A moment hierarchy for Mn₁₂ as a cubane inside an eight-membered ring

Sites 1, 2, 3, 4 are Mn⁴⁺ (s = 3/2); sites 5…12 are Mn³⁺ (s = 2). H = Σ J Sᵢ·Sⱼ over 26 bonds (model values, cm⁻¹):
J = 80 on 1–5, 2–7, 3–9, 4–11
J = 20 on 1–2, 1–3, 1–4, 1–6, 1–12, 2–3, 2–4, 2–6, 2–8, 3–4, 3–8, 3–10, 4–10, 4–12
J = 5 on 5–6, 5–12, 6–7, 7–8, 8–9, 9–10, 10–11, 11–12
It has 1.0×10⁸ states and 8 site symmetries. Enclose its ground-state energy E₀.

Bounds, including those in the coupled state's steps, are rounded outwards (lower ones down, upper ones up). Gaps and percentages come from the printed bounds.

Luttinger–Tisza. As a matrix, J + diag(μ) ⪰ 0 for μ = 157 on {1,2,3,4}, 56.2 on {5,7,9,11} and 15.3 on {6,8,10,12}. Then H + ½Σ μSᵢ² is a sum of squares, and E₀ ≥ −½Σ μ s(s+1) = −½(4×157×3.75 + 4×56.2×6 + 4×15.3×6) ≥ −2035.5. With s² instead, unentangled states have ⟨H⟩ ≥ −1278.5.

Or split H into solvable pieces and their symmetry images, and add up the minima. S(A) sums the spins on the sites A:
  10 S(1,2,3,4)² ≥ 0
  15 S₁·S(5,6) ≥ −15×(3/2)×(4 + 1) = −112.5 [8 images]
  2.5 S(1,5,6)² ≥ 2.5×(1/2)×(3/2) = 1.875 [8 images]
  40 S₁·S₅ ≥ −40×(3/2)×(2 + 1) = −180; likewise S₂·S₇, S₃·S₉ and S₄·S₁₁
Pairs in several pieces get their full J: 40 + 2×15 + 2×5 = 80 on 1–5; 15 + 5 = 20 on 1–6 (and pairs equivalent by symmetry). Subtract the squares' s(s+1) terms, 60×3.75 + 40×6 = 465. So E₀ ≥ −8×112.5 + 8×1.875 − 4×180 − 465 = −2070. Luttinger–Tisza's optimum would make 40 S₁·S₅ ≈ −189.7, below its minimum.

From above, couple spins of sizes a and b to c (a ⊗ b → c), step by step. In a coupled state Sᵢ acts as gᵢS(A) (projection theorem), with g = 1 at first. Joining A to B adds the energy K times the product S(A)·S(B), where K = Σ J gᵢgⱼ over the bonds between them:
  Align S(2,10) to 7/2: g = 3/7 for s = 3/2 and 4/7 for s = 2.
  Align S(4,8) to 7/2: g = 3/7 for s = 3/2 and 4/7 for s = 2.
  S₃ with S₉, 3/2 ⊗ 2 → 1/2: product (0.75 − 3.75 − 6)/2 = −4.5, K = 80, energy −360; g scales by (3.75 − 4.5)/0.75 = −1 and 2.
  S(2,10) with S₇, 7/2 ⊗ 2 → 3/2: product (3.75 − 15.75 − 6)/2 = −9, K = 80×(3/7) = 240/7, energy −2160/7; g scales by (15.75 − 9)/3.75 = 9/5 and −4/5.
  S(4,8) with S₁₁, 7/2 ⊗ 2 → 3/2: product (3.75 − 15.75 − 6)/2 = −9, K = 80×(3/7) = 240/7, energy −2160/7; g scales by (15.75 − 9)/3.75 = 9/5 and −4/5.
  S(4,8,11) with S₆, 3/2 ⊗ 2 → 7/2: product (15.75 − 3.75 − 6)/2 = 3, K = 0, energy 0; g scales by (3.75 + 3)/15.75 = 3/7 and 4/7.
  S₁ with S(3,9), 3/2 ⊗ 1/2 → 2: product (6 − 3.75 − 0.75)/2 = 0.75, K = 20×(−1) = −20, energy −15; g scales by (3.75 + 0.75)/6 = 3/4 and 1/4.
  S(2,7,10) with S₁₂, 3/2 ⊗ 2 → 7/2: product (15.75 − 3.75 − 6)/2 = 3, K = 0, energy 0; g scales by (3.75 + 3)/15.75 = 3/7 and 4/7.
  S(2,7,10,12) with S(4,6,8,11), 7/2 ⊗ 7/2 → 0: product (0 − 15.75 − 15.75)/2 = −15.75, K = 20×(81/245)×(81/245) + 2×20×(81/245)×(4/7) + 2×20×(81/245)×(108/245) + 2×5×(−12/35)×(4/7) + 2×5×(−12/35)×(108/245) > 12.1019, energy < −190.60.
  S(1,3,9) with S₅, 2 ⊗ 2 → 0: product (0 − 6 − 6)/2 = −6, K = 80×(3/4) = 60, energy −360.
So E₀ ≤ −2×360 − 2×2160/7 − 15 − 190.60 < −1542.7, with S = 0.

Matrix-product states of spin 0 keeping 10, 30, 100 and 300 multiplets (9 s) certify E₀ ≤ −1626.2, −1637.3, −1638.9 and −1638.9. From below, minimize ⟨H⟩ over moments that obey ⟨O†O⟩ ≥ 0 for O in a growing span of operators, and two commutator conditions that any ground state meets. Quadratics are Sᵢ·Sⱼ, Sᵢ×Sⱼ and the symmetric traceless tensors SᵢᵃSⱼᵇ (also with i = j). Gaps are relative to the best trial energy, −1638.9:
  the identity and the 12 spins, which is Luttinger–Tisza with the best μ (13 moments, <0.1 s): E₀ ≥ −2034.9, gap 24%
  + quadratics on the 26 bonds (163 moments, 0.2 s): E₀ ≥ −1655.8, gap 1.0%
  + quadratics on 54 pairs within distance 2 (320 moments, 0.8 s): E₀ ≥ −1651.4, gap 0.76%
  + quadratics on all 66 pairs (330 moments, 1 s): E₀ ≥ −1651.2, gap 0.75%
  + ⟨[H, Sᵢ·Sⱼ×Sₖ]⟩ = 0 (330 moments, 0.9 s): E₀ ≥ −1650.8, gap 0.73%
  + ⟨[O†, [H, O]]⟩ ≥ 0 (330 moments, 3 s): E₀ ≥ −1650.3, gap 0.70%
  + Sᵢ(Sⱼ·Sₖ) and Sᵢ·Sⱼ×Sₖ on connected sites (2624 moments, 27 s): E₀ ≥ −1640.8, gap 0.12%
So −136.74 ≤ E₀/12 ≤ −136.57. Entanglement gains at least −1278.5 + 1638.9 = 360.4 cm⁻¹, and the enclosure's width, 1.9, is 0.53% of that.

The quadratics gain 383.7 in reaching −1651.2. That bound falls to −1672.3 (5% of the gain lost) without Sᵢ·Sⱼ, falls to −1887.9 (62% of the gain lost) without Sᵢ×Sⱼ and barely changes without the tensors.

Uncertified mean ⟨Sᵢ·Sⱼ⟩ in the last relaxation (trial state in brackets), for 50 of the 66 pairs:
  distance 1: −0.17 (−0.17) on 4 pairs like 1–2, −1.56 (−1.55) on 2 pairs like 1–3, −4.25 (−4.25) on 4 pairs like 1–5, −1.90 (−1.89) on 8 pairs like 1–6, 2.51 (2.49) on 8 pairs like 5–6
  distance 2: 0.21 (0.20) on 8 pairs like 1–7, 1.79 (1.79) on 8 pairs like 1–8
  distance 3: −2.75 (−2.74) on 8 pairs like 5–8
The pieces' gap of 26% arises as the trial state's unrounded correlations give 10 S(1,2,3,4)² ≈ 74 against 0, 15 S₁·S(5,6) ≈ −92 against −112.5, 2.5 S(1,5,6)² ≈ 21 against 1.875 and 40 S₁·S₅ ≈ −170.1 against −180.

With ⟨H⟩ at most the trial energy, quadratics and commutators certify that in any ground state ⟨Sᵢ·Sⱼ⟩, averaged over the 8 pairs like 5–6, is in [2.07, 2.73], out of [−6, 4]. Likewise S(S+1) ≤ 29.7, so the total spin is at most 4.